An exciton in a polarizable monolayer

The Rytova–Keldysh attraction with screening length r₀ = 10 is v = ∫₀^∞ e^(−t) dt/√(r² + 100t²). In excitonic units the relative motion in the continuum plane has H = −½∇² + V, with V = −v. Enclose E, the lowest level with angular momentum m = 1.

Bounds are rounded outwards (lower ones down, upper ones up), and coefficients so as to lower each tangent and raise the parabola. Gaps and percentages come from the printed numbers.

On radial functions, with measure r dr, H = −½(d²/dr² + (1/r)d/dr) + 0.5/r² + V. Near 0, v ≈ 0.1 ln(11.23/r) + 0.01r, and far out v ≈ 1/r − 100/r³. Since V ≥ −1/r, the Coulomb level with no nodes, n = 3/2, gives E ≥ −1²/(2·1.5²) = −2/9. V is convex in 1/r, so it lies above its tangent at r = 5.8, −0.0418 − 0.3861/r. Hence E ≥ −0.0418 − 0.3861²/(2·1.5²) ≥ −0.075. V is concave in r², so it lies below the parabola −0.1159 + 0.0004364r² that touches at r = 8.2. Its frequency is ω = √0.0008728, so E ≤ −0.1159 + 2ω ≤ −0.0568.

The positive function ψ = r (r + 4.4)^(1.364) exp(−0.369r) has
  Hψ/ψ = V − 0.0680805 + 0.0885/r + 0.968316/(r + 4.4) − 0.248248/(r + 4.4)².
Interval arithmetic shows that this exceeds −0.069 everywhere, so by Barta's theorem E does too.
Some values, each from the unrounded v:
r | r·v | V | tangent | parabola | Hψ/ψ
0.2 | 0.0809 | −0.405 | −1.97 | −0.116 | 0.168
0.8 | 0.217 | −0.272 | −0.524 | −0.116 | −0.0520
2 | 0.379 | −0.190 | −0.235 | −0.114 | −0.0683
4 | 0.538 | −0.134 | −0.138 | −0.109 | −0.0687
6 | 0.637 | −0.106 | −0.106 | −0.100 | −0.0686
8 | 0.705 | −0.0881 | −0.0901 | −0.0880 | −0.0686
10 | 0.755 | −0.0755 | −0.0804 | −0.0723 | −0.0686
20 | 0.881 | −0.0441 | −0.0611 | 0.0587 | −0.0684
40 | 0.955 | −0.0239 | −0.0515 | 0.582 | −0.0681

Temple's E ≥ ⟨H⟩ − variance/(ρ − ⟨H⟩) needs a floor ρ under all but one level of m = 1. The tangent at r = 11, with n = 5/2, gives −0.01891 − 0.5669²/(2·2.5²) ≥ −0.04463. That is used as ρ. The trial φ = r (1 + 0.35r)exp(−0.35r) has Hφ = r (0.245 − 0.0214375r)exp(−0.35r) + Vφ, so ⟨H⟩ ≈ 0.030625 − 0.099213 = −0.068588, the first term being kinetic, with variance 1.47e-6. Subtracting 1.47e-6/0.0240 gives E ≥ −0.06865.

Lehmann's and Ritz's bounds from r (1 + αr)exp(−αr), with a geometric sequence of α chosen afresh in each row. The moments (uncertified) are Ritz's, and the variance is that of the mixture with the highest Temple bound. Gaps are relative to the binding at the best upper bound.
functions | first α | ratio | ⟨r⟩ | ⟨v⟩ | variance | lower | upper | gap/binding | seconds, given the α
1 | 0.35 | – | 7.71 | 0.0992 | 1.5e-6 | −0.068650 | −0.068588 | 9.0e-4 | 0.01
2 | 0.33 | 1.2 | 7.70 | 0.0995 | 1.3e-6 | −0.068636 | −0.068584 | 7.6e-4 | 0.01
3 | 0.39 | 1.2 | 7.64 | 0.0997 | 4.2e-7 | −0.068605 | −0.068588 | 2.5e-4 | 0.02
5 | 0.4 | 1.2 | 7.66 | 0.0996 | 8.9e-8 | −0.0685944 | −0.0685914 | 4.4e-5 | 0.02
8 | 0.3 | 1.3 | 7.66 | 0.0996 | 4.3e-9 | −0.06859220 | −0.06859204 | 2.3e-6 | 0.03
12 | 0.2 | 1.3 | 7.66 | 0.0996 | 1.8e-10 | −0.0685920731 | −0.0685920657 | 1.1e-7 | 0.03

So −0.0685920731 ≤ E ≤ −0.0685920657. Half of the variance comes from r < 0.90 with one function, and from r < 0.22 with 12. Relative to the binding energy, the earlier lower bounds fall short of the best upper one by 224% (Coulomb), 9.3% (tangent) and 0.59% (Barta). With reduced mass 0.2 and mean permittivity 1.5, the units are 0.397 nm and 2420 meV, and the binding is about 166 meV.

Some low levels:
m, level | tangent | parabola | lower | upper
0, 1 | −0.1605 | −0.1037 | −0.132341 | −0.132329
1, 1 | −0.075 | −0.0568 | −0.068593 | −0.068592
0, 2 | −0.075 | −0.0356 | −0.054856 | −0.054852
2, 1 | −0.04463 | −0.0356 | −0.042238 | −0.042237
1, 2 | −0.04463 | −0.0241 | −0.037011 | −0.037006
0, 3 | −0.04463 | −0.01712 | −0.031243 | −0.031238
So 2p lies at least 0.0137 below 2s, with which 1/r makes it degenerate. The first two s levels' upper bounds give binding energies in the ratio 2.4, against 9 for 1/r.